A Schur complement for Rydberg atoms with blockade on a graph of six sites and ten bonds

The bonds ⟨ij⟩ are 1–2, 1–3, 1–4, 2–3, 2–4, 3–5, 3–6, 4–5, 4–6, 5–6. Each atom is 0 or 1 (excited, at energy δ), and bonded atoms are never both excited. Each allowed flip has amplitude −g. Enclose the lowest eigenvalue E₀ for
  (a) g = 3; δ = 1
  (b) g = 2; δ = 1
  (c) g = 1; δ = 4 on sites 3, 4 and −1 elsewhere
  (d) g = 3; δ = −4

Bounds, including intermediate ones, are rounded outwards (lower ones down, upper ones up). Percentages come from the rounded numbers as printed.

(a) No off-diagonal element is positive, so by Perron–Frobenius some ground state is nonnegative and has every symmetry. Up to the site permutations (1 5 2 6), (1 2) and (3 4), the amplitudes (with their weights) are ψ₁ on 000000 (1), ψ₂ on 100000 (4), ψ₃ on 001000 (2), ψ₄ on 100010 (4), ψ₅ on 001100 (1). The weight w counts the configurations that share an amplitude. H is symmetric for the squared norm Σ wψ², and ⟨H⟩ = Σ wψ(Hψ)/Σ wψ². On the amplitudes, H acts as
  (Hψ)₁ = −12ψ₂ − 6ψ₃
  (Hψ)₂ = −3ψ₁ + ψ₂ − 6ψ₄
  (Hψ)₃ = −3ψ₁ + ψ₃ − 3ψ₅
  (Hψ)₄ = −6ψ₂ + 2ψ₄
  (Hψ)₅ = −6ψ₃ + 2ψ₅

Single out ψ₁, which has the lowest diagonal entry. Call its index a, and write Hₐₖ for the coefficient of ψₖ in (Hψ)ₐ. The block Q of the other amplitudes has no positive off-diagonal element. So for any positive vector u, it exceeds the diagonal matrix of the ratios dₖ = (Qu)ₖ/uₖ by a sum of squares. Eliminating those amplitudes then proves H ≥ E, if E is below every dₖ and Σₖ HₐₖHₖₐ/(dₖ − E) ≤ Hₐₐ − E. With u = (1, …, 1) the ratios are −5, −2, −4, −4, and E = −9.81 passes:
  36/(−5 + 9.81) + 18/(−2 + 9.81) ≤ 9.7892 ≤ 9.81.

With u = (5, 4, 3, 3) the ratios are −13/5, −5/4, −8, −6, and E = −8.54 passes:
  36/(−13/5 + 8.54) + 18/(−5/4 + 8.54) ≤ 8.5298 ≤ 8.54.

For an upper bound, ψ = (10, 5, 4, 3, 2) has Hψ = (−84, −43, −32, −24, −20) and ⟨H⟩ = (−840 − 860 − 256 − 288 − 40)/(100 + 100 + 32 + 36 + 4) = −571/68 ≤ −8.3970. Second-order perturbation theory, Hₐₐ − Σₖ HₐₖHₖₐ/(Hₖₖ − Hₐₐ), gives −36 − 18 = −54, provably too low.

Hence −8.54 ≤ E₀ ≤ −8.3970, a gap of 1.7% of the trial energy's depth below the best unsymmetrized configuration (at 0). Numerically (uncertified) E₀ ≈ −8.4034, so the lower bound has 96% of the slack.

(b) Now
  (Hψ)₁ = −8ψ₂ − 4ψ₃
  (Hψ)₂ = −2ψ₁ + ψ₂ − 4ψ₄
  (Hψ)₃ = −2ψ₁ + ψ₃ − 2ψ₅
  (Hψ)₄ = −4ψ₂ + 2ψ₄
  (Hψ)₅ = −4ψ₃ + 2ψ₅

Single out ψ₁. With u = (1, …, 1) the ratios are −3, −1, −2, −2, and E = −6.36 passes:
  16/(−3 + 6.36) + 8/(−1 + 6.36) ≤ 6.2545 ≤ 6.36.

With u = (5, 4, 3, 3) the ratios are −7/5, −1/2, −14/3, −10/3, and E = −5.51 passes:
  16/(−7/5 + 5.51) + 8/(−1/2 + 5.51) ≤ 5.4898 ≤ 5.51.

For an upper bound, ψ = (15, 7, 6, 4, 3) has Hψ = (−80, −39, −30, −20, −18) and ⟨H⟩ = (−1200 − 1092 − 360 − 320 − 54)/(225 + 196 + 72 + 64 + 9) = −1513/283 ≤ −5.3462. Second-order perturbation theory gives −16 − 8 = −24, provably too low.

Hence −5.51 ≤ E₀ ≤ −5.3462, a gap of 3.1% of the trial energy's depth below the best unsymmetrized configuration (at 0). Numerically E₀ ≈ −5.3518, so the lower bound has 97% of the slack.

(c) Now
  (Hψ)₁ = −4ψ₂ − 2ψ₃
  (Hψ)₂ = −ψ₁ − ψ₂ − 2ψ₄
  (Hψ)₃ = −ψ₁ + 4ψ₃ − ψ₅
  (Hψ)₄ = −2ψ₂ − 2ψ₄
  (Hψ)₅ = −2ψ₃ + 8ψ₅

Single out ψ₄. With u = (12, 11, 2, 1) the ratios are −4, −23/11, −5/2, 4, and E = −4.05 passes:
  4/(−23/11 + 4.05) ≤ 2.0418 ≤ −2 + 4.05 = 2.05.

For an upper bound, ψ = (8, 8, 1, 8, 0) has Hψ = (−34, −32, −4, −32, −2) and ⟨H⟩ = (−272 − 1024 − 8 − 1024)/(64 + 256 + 2 + 256) = −1164/289 ≤ −4.0276. Second-order perturbation theory gives −2 − 4 = −6, provably too low.

Hence −4.05 ≤ E₀ ≤ −4.0276, a gap of 1.1% of the trial energy's depth below the best unsymmetrized configuration (at −2). Numerically E₀ ≈ −4.0299, so the lower bound has 90% of the slack.

(d) Now
  (Hψ)₁ = −12ψ₂ − 6ψ₃
  (Hψ)₂ = −3ψ₁ − 4ψ₂ − 6ψ₄
  (Hψ)₃ = −3ψ₁ − 4ψ₃ − 3ψ₅
  (Hψ)₄ = −6ψ₂ − 8ψ₄
  (Hψ)₅ = −6ψ₃ − 8ψ₅

Single out ψ₄. With u = (40, 36, 19, 21) the ratios are −273/20, −22/3, −259/19, −94/7, and E = −13.68 passes:
  36/(−22/3 + 13.68) ≤ 5.6723 ≤ −8 + 13.68 = 5.68.

For an upper bound, ψ = (11, 10, 5, 11, 5) has Hψ = (−150, −139, −68, −148, −70) and ⟨H⟩ = (−1650 − 5560 − 680 − 6512 − 350)/(121 + 400 + 50 + 484 + 25) = −1844/135 ≤ −13.6592. Second-order perturbation theory gives −8 − 9 = −17, provably too low.

Hence −13.68 ≤ E₀ ≤ −13.6592, a gap of 0.37% of the trial energy's depth below the best unsymmetrized configuration (at −8). Numerically E₀ ≈ −13.6633, so the lower bound has 80% of the slack.